Frustrating spins 1/2 on an 11-site fragment of the simple cubic lattice

All 11 sites have spin s = 1/2. H = Σ J Sᵢ·Sⱼ over 15 bonds:
J = 2 on 1–3, 1–6, 2–3, 3–4, 5–6, 6–7, 8–9, 9–10
J = −1 on 3–9, 6–9, 9–11
J = x on 2–8, 4–10, 5–8, 7–10
As x rises from 0, bound the first point x* at which the ground state's total spin changes.

Bounds are rounded outwards (lower ones down, upper ones up), and the intercepts and slopes of the states' lines are rounded up.

Write H = A + xB. For x ≤ 0, Lieb–Mattis applies to the sublattices {1,2,4,5,7,8,10} and {3,6,9,11}, of spins 7×1/2 = 7/2 and 4×1/2 = 2, so S = 3/2. Let E be the lowest energy with S = 3/2, and F that of the other 5 sectors. Certified diagonalization (<0.1 s) gives, at x = 0:
S | multiplets | energy ≥ | slope ⟨B⟩ ≤
1/2 | 132 | −6.896 | −0.717
3/2 | 165 | −7.286 | 0.601
5/2 | 110 | −7.018 | 0.659
7/2 | 44 | −4.224 | 0.929
9/2 | 10 | −0.950 | 0.974
The one sector left out has energy ≥ 3.249.

Split B into solvable pieces, with S(…) summing spins:
  S₈·S(2,5) ≥ −(1/2)×(1 + 1) = −1; likewise S₁₀·S(4,7)
So B ≥ −2×1 = −2. By Weyl, F ≥ −7.018 − 2x while E's state at x = 0 gives E ≤ −7.285 + 0.601x, so x* ≥ 0.267/2.601 ≥ 0.102.

E and F are concave, so they lie above their chords and below their states' lines ⟨A⟩ + x⟨B⟩. The spin holds while one of E's lines is under F's chords, and has changed once one of F's lines is under E's chords.
x = 2: E ≥ −9.372 with line −6.209 − 1.58x, and F ≥ −9.04 (S = 1/2) with line −6.059 − 1.49x.
  −7.285 + 0.601x minus F's chord is −0.267 at 0 and 2.957 at 2, so x* ≥ 2×0.267/3.224 ≥ 0.16.
x = 1: E ≥ −7.956 with line −6.733 − 1.222x, and F ≥ −7.773 (S = 1/2) with line −6.722 − 1.05x.
  −7.285 + 0.601x minus F's chord is −0.267 at 0 and 1.089 at 1, so x* ≥ 1×0.267/1.356 ≥ 0.19.
x = 0.5: E ≥ −7.406 with line −6.931 − 0.948x, and F ≥ −7.294 (S = 1/2) with line −6.856 − 0.873x.
  [0, 0.5] is safe: at worst, where two of E's lines meet at 0.354/1.549, −7.147 < −7.145.
  [0.5, 1] is safe: at worst, where two of E's lines meet at 0.198/0.274, −7.616 < −7.508.
  [1, 2] is safe: at worst, where two of E's lines meet at 0.524/0.358, −8.521 < −8.361.

So S = 3/2 for every x up to 2, and x* is larger, if it exists. Classical spins start to cant near 0.286. Further diagonalization finds a ground state with S = 3/2 at x = 3, 5 and 10.